The first gap of a non-separable three-dimensional optical lattice, without searching the zone

An atom in the infinite continuum has H = −(∂x² + 0.75∂y² + ∂z²) + V, of period 2π in each coordinate, with

V = −0.6 C₁ − 0.6 C₂ − 0.6 C₃ − 0.2 C₄ − 0.2 C₅
C₁ = cos x
C₂ = cos y
C₃ = cos z
C₄ = cos 2z
C₅ = cos x cos 2y cos z

All quantities are dimensionless, and Eₙ(k) is the nth Bloch level. Bound Δ = min E₂(k) − max E₁(k).

Bounds are rounded outwards (lower ones down, upper ones up). Percentages and bounds on Δ come from the printed numbers.

First compare with separable potentials. For factors in [−1, 1], a product falls short of 1 by at most the sum of their shortfalls, and is at most the mean of their squares. Both bounds are exact at the origin:

−2 + cos x + cos 2y + cos z ≤ C₅ ≤ 1/2 + (1/6) cos 2x + (1/6) cos 4y + (1/6) cos 2z
V ≥ V₋ = −0.1 − 0.6 cos x − (1/30) cos 2x − 0.6 cos y − (1/30) cos 4y − 0.6 cos z − (7/30) cos 2z
V ≤ V₊ = 0.4 − 0.8 cos x − 0.6 cos y − 0.2 cos 2y − 0.8 cos z − 0.2 cos 2z

Their bands are sums of one-dimensional bands, whose edges are periodic or antiperiodic levels. Leaving out the constants:

axis | V₋: band 1 starts above | V₋: band 2 starts above | V₊: band 1 ends below
x | −0.162 | 0.503 | −0.215
y | −0.197 | 0.415 | −0.202
z | −0.189 | 0.526 | −0.254

So E₁ ≤ 0.4 − 0.215 − 0.202 − 0.254 = −0.271 and, exciting along y, E₂ ≥ −0.1 − 0.162 + 0.415 − 0.189 = −0.036. That proves Δ ≥ 0.235.

Next put walls at x, y, z = ±π. Every Bloch state is allowed by free (Neumann) walls, and every state within hard (Dirichlet) walls obeys any Bloch condition. So at all k, E₂ is at least the second free level N₂, and E₁ at most the first hard level D₁. The box's states separate by parity. Term by term, V ≥ v = −(0.6×1 + 0.6×1 + 0.6×1 + 0.2×1 + 0.2×1) = −2.2.

The factor cosⁿ(x/2) vanishes on the walls, and has ⟨−∂x²⟩ = n²/(8n − 4) and ⟨cos hx⟩ = n!²/[(n − h)!(n + h)!]. The product with n = 2, 2 and 2 has kinetic energy 1/3 + 1/4 + 1/3, and ⟨C₁⟩ = 2/3, ⟨C₂⟩ = 2/3, ⟨C₃⟩ = 2/3, ⟨C₄⟩ = 1/6 and ⟨C₅⟩ = 2/27. So D₁ ≤ −0.331, which with the bound from V₋ gives Δ ≥ 0.295.

N₂ is the least of the second all-even free level and the other parities' lowest ones.

In large bases of sines and cosines, Ritz's method and a Schur complement, with V ≥ −2.2 on the omitted functions, give:

walls | first function | its energy | lowest level | second level
free | 1 | 0 | [−0.546, −0.545] | [0.544, 0.545]
free | sin(z/2) | 0.55 | [0.172, 0.173] | –
free | sin(y/2) | 0.4875 | [0.08276, 0.08277] | –
free | sin(x/2) | 0.55 | [0.122, 0.123] | –
free | sin(y/2) sin(z/2) | 1.0375 | [0.772, 0.773] | –
free | sin(x/2) sin(z/2) | 1.1 | [0.821, 0.822] | –
free | sin(x/2) sin(y/2) | 1.0375 | [0.722, 0.723] | –
free | sin(x/2) sin(y/2) sin(z/2) | 1.5875 | [1.441, 1.442] | –
hard | cos(x/2) cos(y/2) cos(z/2) | −0.2125 | [−0.38717, −0.38716] | –

So N₂ ≥ 0.08276, from the sin(y/2) level, D₁ ≤ −0.38716, and Δ ≥ 0.46992. Conversely, E₂ ≤ 0.08277 at k = (0, 1/2, 0) and E₁ ≥ −0.38717 at (1/2, 1/2, 1/2), so Δ ≤ 0.46994. Reflected in the walls, a box's states are Bloch states, and here the walls lose nothing within the precision. Smaller bases, with at least one function for each level, fall short of that upper bound on Δ as follows.

kinetic energy up to | free functions | N₂ ≥ | D₁ ≤ | Δ ≥ | relative shortfall | time
1 | 13 | −1.24 | −0.21 | −1.03 | 319% | 48 ms
2.5 | 36 | −0.06 | −0.26 | 0.20 | 57% | 0.2 s
5 | 88 | 0.0798 | −0.3806 | 0.4604 | 2.0% | 38 ms
10 | 213 | 0.08274 | −0.38706 | 0.46980 | 0.030% | 47 ms
20 | 548 | 0.08276 | −0.38716 | 0.46992 | 0.0043% | 0.1 s

Moving one pair of walls to 0 and 2π gives N₂ ≥ −0.479 and D₁ ≤ 0.222 for x; N₂ ≥ −0.513 and D₁ ≤ 0.221 for y; N₂ ≥ −0.486 and D₁ ≤ 0.28 for z. Each of these fails to separate the bands.